Making a bootstrap see the offset charge of a loop of three Josephson junctions

Superconducting islands 1 and 2 and the ground, 0, are joined by the junctions 1–0, 1–2 (two pairs at a time, flux phase π) and 2–0 (area 0.75, two pairs at a time). A junction of the default area, 1, has capacitance C and Josephson energy 0.5, in units of e²/2C. A further capacitance 0.5C joins each of 1–0 and 2–0. H = 4(n − g)ᵀc⁻¹(n − g) + V, where c is the capacitance matrix in units of C, nⱼ = −i ∂/∂φⱼ counts Cooper pairs, with no cut-off, the offset charges are g = (0.2, 0.5), and
  V = −0.5 cos φ₁ − 0.375 cos 2φ₂ + 0.5 cos(2φ₁ − 2φ₂).
Bound the ground energy E₀.

Bounds, including those on the charging energy, ε and the shift, are rounded outwards (lower ones down, upper ones up). Gaps and percentages come from the printed numbers.

Here c = [2.5, −1; −1, 2.25], so the charging energy at g = 0 is (72n₁² + 64n₁n₂ + 80n₂²)/37. With the offsets it is (1800n₁² + 1600n₁n₂ + 2000n₂² − 1520n₁ − 2320n₂ + 732)/925. With uⱼ = exp(iφⱼ), n − g has the same commutators as n, so squares alone can't prove more than the ground energy at g = 0. But charges are integers, which makes each of these products P nonnegative:
  n₁(n₁ − 1), n₂(n₂ − 1), (n₁ + n₂)(n₁ + n₂ − 1), (n₁ − n₂)(n₁ − n₂ + 1)

Subtracting
  1.5n₂(n₂ − 1) + 0.1(n₁ + n₂)(n₁ + n₂ − 1)
leaves the charging energy (3415n₁² + 2830n₁n₂ + 1040n₂² − 2855n₁ − 1680n₂ + 1464)/1850, which is at least 0.3952 for all real n. Its offset can only raise the energy, so E₀ ≥ 0.3952 + min ε, where ε is the local energy of any exp F under (683n₁² + 566n₁n₂ + 208n₂²)/370 + V. Take
  F = 0.21 cos φ₁ + 0.14 cos 2φ₂ − 0.12 cos(2φ₁ − 2φ₂)
  ∂₁F = −0.21 sin φ₁ + 0.24 sin(2φ₁ − 2φ₂)
  ∂₂F = −0.28 sin 2φ₂ − 0.24 sin(2φ₁ − 2φ₂)
  ε = (−651475 − 831400 cos φ₁ + 200403 cos 2φ₁ − 445400 cos 2φ₂ + 332808 cos(φ₁ + 2φ₂) + 70392 cos(φ₁ − 2φ₂) + 580000 cos(2φ₁ − 2φ₂) + 163072 cos 4φ₂ − 403200 cos(3φ₁ − 2φ₂) + 100800 cos(2φ₁ − 4φ₂) + 187200 cos(4φ₁ − 4φ₂))/7400000
A sum of squares proves ε ≥ −0.25, so E₀ ≥ 0.1452. On the charge states (−1, 1), (0, −1), (0, 1), (1, 1), (2, −1),
  H = [2132/925, 0, −0.25, 0, 0; 0, 5052/925, −0.1875, 0, 0; −0.25, −0.1875, 412/925, −0.25, 0.25; 0, 0, −0.25, 2292/925, 0; 0, 0, 0.25, 0, 6012/925],
and the vector (0.13, 0.04, 1, 0.12, −0.04) gives E₀ ≤ 0.367.

Level L imposes ⟨O†O⟩ ≥ 0 on products of up to L of V's exponentials, or up to L − 1 and one charge, and ⟨O†PO⟩ ≥ 0 on products of up to L − 1. The duals are checked exactly. The gap is the distance to the best upper bound, relative to the shift E₀(g) − E₀(0) ≈ 0.442.

L | free moments | lower bound without P | with P | gap | seconds
1 | 21 | −0.15 | 0.18 | 0.40 | 0.03
2 | 113 | −0.0841 | 0.3533 | 0.012 | 0.4

A trial state with all |nⱼ| ≤ 15 gives E₀ ≤ 0.3587. At g = 0, the last bound without P and a similar trial state put E₀(0) in [−0.0841, −0.0831], so the shift lies in [0.4364, 0.4428].

kept at level 2 (selected cases) | lower bound | part of the full gain
no P | −0.0841 | 0%
only ⟨P⟩ ≥ 0 | 0.2834 | 84.0%
only single islands' P | 0.3262 | 93.8%
only P = n₁(n₁ − 1) | −0.0282 | 12.8%
only P = n₂(n₂ − 1) | 0.3133 | 90.9%
only P = (n₁ + n₂)(n₁ + n₂ − 1) | 0.0306 | 26.2%
everything | 0.3533 | 100%

The last optimum without P has ⟨n⟩ = g, and its least ⟨P⟩ is ⟨n₂(n₂ − 1)⟩ = −0.24, which no integer charge allows.

As the first offset varies:

g₁ | E₀, from level 2 and a trial state
0 | [0.389, 0.441]
0.1 | [0.372, 0.384]
0.3 | [0.3621, 0.3680]
0.4 | [0.396, 0.411]